How densely can bosons fill a Landau level with some angular momenta forbidden?

Spinless bosons occupy one Landau level of the infinite plane, with magnetic length 1, and m is a pair's relative angular momentum. We bound the greatest filling ν, in particles per flux quantum, at which (a) no pair has m = 0 or 2; (b) no pair has m = 0, 2 or 8; (c) no pair has m = 0, 2, 6 or 8.

Ceilings on ν are rounded up, and ratios come from the printed numbers.

The guiding centres Rⱼ have a structure factor s = ⟨|Σⱼ exp(ik·Rⱼ)|²⟩/N ≥ 0, averaged over angles and without the mean density's peak. Write x = k² and [f] = ∫s f exp(−x/2) dx. A particle has on average aₘ = 2ν − 2(−1)ᵐ + [Lₘ] ≥ 0 partners of relative angular momentum m, with Laguerre's Lₘ(x). The statistics make aₘ = 0 for odd m. A nonnegative function has a nonnegative moment, and adding amplitudes until only ν is left caps ν. Interval arithmetic proves each inequality for all x ≥ 0.

(a) a₀ = a₂ = 0. Laughlin's Π(zᵢ − zⱼ)⁴ reaches ν = 1/4.
W = 0.554L₀ + 0.256L₁ + 0.152L₂ + 0.043L₃ − 0.006L₅ = 0.999 − 0.659x + 0.221x²/2 + 0.017x³/6 − 0.03x⁴/24 + 0.006x⁵/120 ≥ 0

x | 0.5 | 1 | 2 | 3.2 | 7 | 10 | 14.2
W | 0.697 | 0.452 | 0.127 | 0.0003 | 0.611 | 0.792 | 0.079

So 0 ≤ [W] = 0.826 − 1.998ν, and ν ≤ 0.4135.

(b) a₀ = a₂ = a₈ = 0. Laughlin's Π(zᵢ − zⱼ)¹⁰ reaches ν = 1/10.
W = 0.563L₀ + 0.264L₁ + 0.146L₂ + 0.048L₃ − 0.012L₅ − 0.007L₆ − 0.003L₇ = 0.999 − 0.577x + 0.002x²/2 + 0.317x³/6 − 0.27x⁴/24 + 0.117x⁵/120 − 0.028x⁶/720 + 0.003x⁷/5040 ≥ 0

x | 0.5 | 1 | 2 | 3.1 | 4 | 7 | 12.4 | 20.1
W | 0.717 | 0.466 | 0.120 | 0.001 | 0.057 | 0.421 | 0.053 | 5.836

So 0 ≤ [W] + 0.007a₆ = 0.81 − 1.998ν, and ν ≤ 0.4055.

(c) a₀ = a₂ = a₆ = a₈ = 0. Laughlin's Π(zᵢ − zⱼ)¹⁰ reaches ν = 1/10.
W = 0.563L₀ + 0.264L₁ + 0.146L₂ + 0.048L₃ − 0.012L₅ − 0.007L₆ − 0.003L₇ = 0.999 − 0.577x + 0.002x²/2 + 0.317x³/6 − 0.27x⁴/24 + 0.117x⁵/120 − 0.028x⁶/720 + 0.003x⁷/5040 ≥ 0

x | 0.5 | 1 | 2 | 3.1 | 4 | 7 | 12.4 | 20.1
W | 0.717 | 0.466 | 0.120 | 0.001 | 0.057 | 0.421 | 0.053 | 5.836

So 0 ≤ [W] = 0.81 − 1.998ν, and ν ≤ 0.4055.

Optimized ceilings on ν follow, first from the pair constraints up to a given m, and last with one group of them left out.

Constraints | (a) | (b) | (c) | Time
m ≤ 2 | 0.5001 | – | – | 0.01 s
m ≤ 3 | 0.5001 | – | – | 0.01 s
m ≤ 5 | 0.4125 | – | – | 0.02 s
m ≤ 7 | 0.4016 | – | – | 0.02 s
m ≤ 8 | – | 0.4016 | 0.4016 | 0.02 s
m ≤ 11 | 0.3986 | 0.3986 | 0.3986 | 0.05 s
m ≤ 15 | 0.3985 | 0.3985 | 0.3985 | 0.04 s
m ≤ 19 | 0.3984 | 0.3984 | 0.3984 | 0.05 s
m ≤ 19 without the statistics' zeros | 1.0001 | 1.0001 | 1.0001 | –
m ≤ 19 without aₘ ≥ 0 | 0.4099 | 0.4035 | 0.3990 | –

So the greatest filling lies (a) between 1/4 and 0.3984, a ratio of 1.59; (b) between 1/10 and 0.3984, a ratio of 3.98; (c) between 1/10 and 0.3984, a ratio of 3.98. With pair constraints alone, the relaxations' optima begin with these uncertified amplitudes, where 0 means under 0.0005:

m | 0 | 2 | 4 | 6 | 8 | 10
(a) aₘ | 0 | 0 | 5.89 | 0 | 0 | 0
(b) aₘ | 0 | 0 | 5.89 | 0 | 0 | 0
(c) aₘ | 0 | 0 | 5.89 | 0 | 0 | 0